Is there a gap in a qutrit chain with the moves 02 ↔ 11 and 12 ↔ 21?

Each site of an infinite chain has the states |0⟩, |1⟩, |2⟩, and H = Σhᵢ, where hᵢ acts on 2 consecutive sites as P₁ + P₂ + P₃, with orthogonal projectors on
P₁: |02⟩ − 3|11⟩
P₂: |12⟩ − |21⟩
P₃: the span of |01⟩, |10⟩, |22⟩
Bound Δ, the infimum of the positive spectrum over all finite defects and domain walls between zero-energy states.

All bounds are rounded outwards (lower ones down, upper ones up). The percentage width comes from the printed bounds, as does the percentage after “at least”, which is rounded down.

The moves conserve the count N(1) + 2N(2). Up to period 3, the repeating pattern on which no term acts is 0.

Upper bounds. H maps a finite defect in such patterns only to other shapes and positions of it, and any positive level among these is at least Δ. A search of hundreds of defects for low levels gave these examples:
- …000 201 000… and …000 1101 000… form a closed class, which stays in place. On it 10H = [[21,−3], [−3,49]]. Here the lowest level is (35 − √205)/10 ≤ 2.069.
- …000 1 000… cannot move. On it H = 2.
- …000 2 000… and …000 11 000… form a closed class, which stays in place. On it 10H = [[1,−3], [−3,29]]. Here the lowest level is (15 − √205)/10 ≤ 0.0682179.

On 3 sites, h₁+h₂ splits the strings on which it acts into connected classes:
001 (and 3 more with this spectrum): 1
002 011 (and 1 more with this spectrum): [[1,−3], [−3,19]]/10, characteristic polynomial 10x² − 20x + 1, eigenvalues (10 − 3√10)/10, (10 + 3√10)/10
010 (and 2 more with this spectrum): 2
012 021 102 111: [[15,−5,0,0], [−5,6,0,−3], [0,0,11,−3], [0,−3,−3,18]]/10, characteristic polynomial (x − 1)(x − 2)(50x² − 100x + 27), eigenvalues (10 − √46)/10, 1, (10 + √46)/10, 2
022 112 121 202 211: [[11,−3,0,0,0], [−3,14,−5,0,0], [0,−5,10,0,−5], [0,0,0,1,−3], [0,0,−5,−3,14]]/10, characteristic polynomial (x − 1)(400x⁴ − 1600x³ + 1900x² − 600x + 9), eigenvalues 0.0158, 0.470, 1, 1.53, …
120 210: [[1,−1], [−1,3]]/2, characteristic polynomial 2x² − 4x + 1, eigenvalues (2 − √2)/2, (2 + √2)/2
122 212 221: [[3,−1,0], [−1,2,−1], [0,−1,3]]/2, eigenvalues 1/2, 3/2, 2

Lower bounds. Let εₘ be the least nonzero level of m consecutive terms with open ends. Terms more than 1 apart commute, so their products are ≥ 0, and ‖h‖ ≤ 1. Squaring the block and adding its translates, as Knabe did, then gives Δ ≥ (mεₘ − 1)/(m − 1), which no length below makes positive. More flexibly, a semidefinite program makes Σᵢⱼhᵢhⱼ/(m − |i − j|) − γΣhᵢ/m + Y⊗1 − 1⊗Y ≥ 0 on the block, where Y acts on the excited states of m − 1 terms, within each class of strings that they connect. Over all translates Y cancels and only distant products are missing, so H² ≥ γH and Δ ≥ γ.
m | largest matrix | εₘ ≥ | in the class of | unknowns in Y | γ | seconds
2 | 5 | 0.0157 | 022 | 5 | fails (≈ −0.95) | 0.03
3 | 12 | 0.0513 | 0002 | 47 | 0.0682178 | 0.1
4 | 30 | 0.0513 | 00002 | – | not run | 0.04
5 | 76 | 0.0513 | 000002 | – | not run | 0.09
6 | 196 | 0.0513 | 0000002 | – | not run | 0.3

What mattered at m = 3. Each version of that inequality is limited by a worst block state (uncertified), whose products at distance 0, 1, … add up to about the best γ, in units of its energy. With Y = 0 it has 17, 50, 33% of its energy on successive terms (averaged over degenerate states), whereas Y forces equal shares.
version | % of its energy in the leading parts of h | products by distance | γ
Y = 0 | P₁: 50, P₃: 50 | 1.000, −1.423, ≈0 | none
no products beyond distance 1 | P₁: 50, P₃: 50 | 1.000, −1.342 | none
full | P₁: 67, P₃: 33 | 1.0000, −1.2572, 0.3254 | 0.0682178

So 0.0682178 ≤ Δ ≤ 0.0682179, a width of under 0.001% of the upper bound. The level ε₆ ≤ 0.0514, with 17, 17, ≈0, ≈0, 33, 33% of its energy on successive terms (averaged over its degenerate states), lies at least 24% below Δ: the ends put it inside the bulk gap.